A moment hierarchy for spins 2 on an elongated triangular gyrobicupola

All 18 sites have spin s = 2. H = Σ J Sᵢ·Sⱼ over 36 bonds:
J = 1 on the path 1–2–…–6, the path 7–8–…–12, 1–6, 1–7, 2–8, 3–9, 4–10, 5–11, 6–12, 7–12, 13–14, 13–15, 14–15, 16–17, 16–18, 17–18
J = −1 on 1–13, 2–13, 3–14, 4–14, 5–15, 6–15, 7–18, 8–16, 9–16, 10–17, 11–17, 12–18
It has 3.8×10¹² states and 12 site symmetries. Enclose its ground-state energy E₀.

Bounds are rounded outwards (lower ones down, upper ones up). Gaps and percentages come from the printed bounds.

Luttinger–Tisza. As a matrix, J + diag(μ) ⪰ 0 for μ = 3 on {1…12} and 1.8 on {13…18}. Then H + ½Σ μSᵢ² is a sum of squares, and E₀ ≥ −½Σ μ s(s+1) = −½(12×3×6 + 6×1.8×6) ≥ −140.40. With s² instead, unentangled states have ⟨H⟩ ≥ −93.60.

Or split H into solvable pieces and their symmetry images, and add up the minima. S(A) sums the spins on the sites A:
  0.5 S₁·S(2,6,7) ≥ −0.5×2×(6 + 1) = −7 [12 images]
  0.5 S(13,14,15)² ≥ 0; likewise S(16,17,18)²
  −S₁·S₁₃ ≥ −2×2 = −4 [12 images]
Pairs in several pieces get their full J: 2×0.5 = 1 on 1–2, 1–6, 1–7 (and pairs equivalent by symmetry). Subtract the squares' s(s+1) terms, 3×6 = 18. So E₀ ≥ −12×7 − 12×4 − 18 = −150. Luttinger–Tisza's optimum would make 0.5 S₁·S(2,6,7) ≈ −7.80, below its minimum.

Matrix-product states of spin 0 keeping 10, 30, 100 and 300 multiplets (53 s) certify E₀ ≤ −101.29, −104.72, −105.96 and −106.18. From below, minimize ⟨H⟩ over moments that obey ⟨O†O⟩ ≥ 0 for O in a growing span of operators, and two commutator conditions that any ground state meets. Quadratics are Sᵢ·Sⱼ, Sᵢ×Sⱼ and the symmetric traceless tensors SᵢᵃSⱼᵇ (also with i = j). Gaps are relative to the best trial energy, −106.18:
  the identity and the 18 spins, which is Luttinger–Tisza with the best μ (18 moments, <0.1 s): E₀ ≥ −140.40, gap 32%
  + quadratics on the 36 bonds (256 moments, 0.1 s): E₀ ≥ −110.40, gap 4.0%
  + quadratics on 96 pairs within distance 2 (901 moments, 2 s): E₀ ≥ −109.82, gap 3.4%
  + quadratics on all 153 pairs (1068 moments, 5 s): E₀ ≥ −109.43, gap 3.1%
  + ⟨[H, Sᵢ·Sⱼ×Sₖ]⟩ = 0 (1068 moments, 4 s): E₀ ≥ −109.27, gap 2.9%
  + ⟨[O†, [H, O]]⟩ ≥ 0 (1068 moments, 13 s): E₀ ≥ −108.89, gap 2.6%
So −6.050 ≤ E₀/18 ≤ −5.898. Entanglement gains at least −93.6 + 106.18 = 12.58, and the enclosure's width, 2.71, is 22% of that.

The quadratics gain 30.97 in reaching −109.43. That bound falls to −112.49 (10% of the gain lost) without Sᵢ·Sⱼ, falls to −132.32 (74% of the gain lost) without Sᵢ×Sⱼ and falls to −109.48 (under 1% of the gain lost) without the tensors.

Uncertified mean ⟨Sᵢ·Sⱼ⟩ in the last relaxation (trial state in brackets), for 72 of the 153 pairs:
  distance 1: −3.41 (−3.60) on 6 pairs like 1–2, −4.55 (−4.50) on 6 pairs like 1–6, −4.45 (−4.43) on 6 pairs like 1–7, 1.46 (1.17) on 12 pairs like 1–13, −2.82 (−2.83) on 6 pairs like 13–14
  distance 2: 2.67 (2.87) on 12 pairs like 1–3, 3.43 (3.48) on 12 pairs like 1–8
  distance 3: −2.54 (−2.79) on 6 pairs like 1–4
  distance 4: 2.40 (2.68) on 6 pairs like 1–10
The pieces' gap of 41% arises as the trial state's unrounded correlations give 0.5 S₁·S(2,6,7) ≈ −6.27 against −7, 0.5 S(13,14,15)² ≈ 0.52 against 0 and −S₁·S₁₃ ≈ −1.2 against −4.

With ⟨H⟩ at most the trial energy, quadratics and commutators certify that in any ground state ⟨Sᵢ·Sⱼ⟩, averaged over the 12 pairs like 1–13, is in [0.77, 2.18], out of [−6, 4]. Likewise S(S+1) ≤ 26.5, so the total spin is at most 4.